Magnetization steps of spins 1 and 3/2 on a heptagonal bipyramid

Sites 1…7 have spin s = 3/2; sites 8, 9 have spin s = 1. H = Σ J Sᵢ·Sⱼ over 21 bonds:
J = 1 on the path 1–2–…–8, 1–7, 1–8, 1–9, 2–8, 2–9, 3–8, 3–9, 4–8, 4–9, 5–8, 5–9, 6–8, 6–9, 7–9
Bound the lowest energy E(S) of each total spin. With M the total Sᶻ, which M are provably the ground state's in H − hM?

Bounds on E(S) are rounded outwards (lower ones down, upper ones up). Gaps, steps and percentages come from the printed numbers.

The polarized state has E(25/2) = 7×2.25 + 14×1.5 = 36.75. A magnon Σ uᵢS⁻ᵢ lowers this by ε if εuᵢ = Σⱼ J sⱼ(uᵢ − uⱼ). Here Σⱼ J sⱼ is 5 on {1…7} and 10.5 on {8,9}, which leads to ε(ε − 21/2)(ε − 25/2)(ε³ − (33/2)ε² + (171/2)ε − 1093/8)² = 0. The largest ε is 12.5. With each spin split into 2s spins 1/2, magnons are bosons whose hard cores and SᶻSᶻ repulsion (J > 0) only raise the energy, so E(25/2 − k) ≥ 36.75 − 12.5k, and ε is the saturation field. A mode with this ε has u = 4 on {1…7} and −21 on {8,9}.

For S = 17/2, split H − (1533/158)M into solvable pieces and their symmetry images, whose minima add up to a lower bound. S(A) sums the spins on the sites A, and a ⊗ b → c gives the sizes of two spins and of their sum. M′ is a piece's own M:
  (45/79) S₁·S₂ − (135/79)M′ is least at 3/2 ⊗ 3/2 → 2: (45/79)×(−3/4) − (135/79)×2 = −1215/316; likewise S₁·S₇, S₂·S₃, S₃·S₄, S₄·S₅, S₅·S₆ and S₆·S₇
  (17/158) S(1,2,8)² − (51/79)M′ is least at spin 2: (17/158)×6 − (51/79)×2 = −51/79 [14 images]
  (9/79) S(8,9)·S(1,2,3,4,6) − (117/158)M′ is least at 2 ⊗ 15/2 → 11/2: (9/79)×(−17) − (117/158)×(11/2) = −1899/316 [7 images]
Bonds in several pieces get their full J: 45/79 + 2×17/79 = 1 on 1–2; 2×17/79 + 5×9/79 = 1 on 1–8 (and bonds equivalent by symmetry). The pieces' fields total 2×135/79 + 5×117/158 + 4×51/79 = 1533/158 on 1…7; 7×117/158 + 7×51/79 = 1533/158 on 8, 9. Subtract the squares' s(s+1) terms, 2261/158. The sum is −7×1215/316 − 14×51/79 − 7×1899/316 − 2261/158 = −7294/79, so at M = S, E(S) ≥ −7294/79 + (1533/158)S.

A moment bound minimizes ⟨H⟩ requiring only ⟨O†O⟩ ≥ 0 for spin polynomials O of a given degree (at degree 3, scalars and vectors on connected sites), and that S² acts as S(S+1) in the moments used. From degree 2 it also uses two facts about a sector's lowest state: ⟨[H, Sᵢ·Sⱼ×Sₖ]⟩ = 0, and ⟨[O, [H, O]]⟩ ≥ 0 for O = Σ c Sᵢ·Sⱼ. At S = 17/2 the sizes are 5 (<0.1 s), 54 (<0.1 s) and 336 (0.8 s) moments. Certified bounds on E(S), with the pieces retuned for each S:
S | multiplets | magnons ≥ | pieces ≥ | degree 1 ≥ | degree 2 ≥ | degree 3 ≥ | trial ≤
23/2 | 8 | 24.250 | 23.513 | 2.249 | 24.249 | 24.249 | 24.250
21/2 | 36 | 11.750 | 10.782 | −9.251 | 12.749 | 12.749 | 12.751
19/2 | 118 | −0.750 | 0.000 | −15.296 | 2.249 | 2.249 | 2.251
17/2 | 307 | −13.250 | −9.858 | −19.161 | −7.251 | −7.251 | −7.249
15/2 | 664 | −25.750 | −15.250 | −22.483 | −11.283 | −11.049 | −10.952
13/2 | 1225 | −38.250 | −19.917 | −25.262 | −14.762 | −14.518 | −14.244
11/2 | 1954 | −50.750 | −24.250 | −27.496 | −17.683 | −17.366 | −17.017
9/2 | 2710 | −63.250 | −27.250 | −29.186 | −20.045 | −19.663 | −19.274
7/2 | 3256 | −75.750 | −29.250 | −30.330 | −21.842 | −21.407 | −21.004
5/2 | 3331 | −88.250 | −31.250 | −30.925 | −23.066 | −22.595 | −22.203
3/2 | 2764 | −100.750 | −33.250 | −30.962 | −23.708 | −23.228 | −22.897
1/2 | 1574 | −113.250 | −33.250 | −30.394 | −23.765 | −23.575 | −22.999
At S = 1/2 the degree 3 minimization didn't converge, so that bound holds but may be needlessly low.

Relative to the spectrum's width, about 36.75 + 22.999 = 59.749, the worst gaps to the trial energies are 151% for magnons (at S = 1/2), 17% for pieces (at S = 3/2), 37% for degree 1 (at S = 21/2), 1.4% for degree 2 (at S = 5/2) and 0.96% for degree 3 (at S = 1/2).

M = S is lowest wherever its trial energy − hS is below the lower bound − hS′ of every other spin S′. That proves these steps below saturation:
  M = 13/2 between h = −14.244 + 17.366 = 3.122 and −11.049 + 14.244 = 3.195
  M = 15/2 between h = −10.952 + 14.518 = 3.566 and −7.251 + 10.952 = 3.701
  M = 17/2 between h = −7.249 + 11.049 = 3.8 and 2.249 + 7.249 = 9.498
  M = 19/2 between h = 2.251 + 7.251 = 9.502 and 12.749 − 2.251 = 10.498
  M = 21/2 between h = 12.751 − 2.249 = 10.502 and 24.25 − 12.751 = 11.499
  M = 23/2 between h = 24.25 − 12.749 = 11.501 and 36.75 − 24.25 = 12.5
The widest of these, at 17/25 of the full M, spans 46% of the saturation field. The table leaves M = 1/2, 3/2, 5/2, 7/2, 9/2 and 11/2 undecided.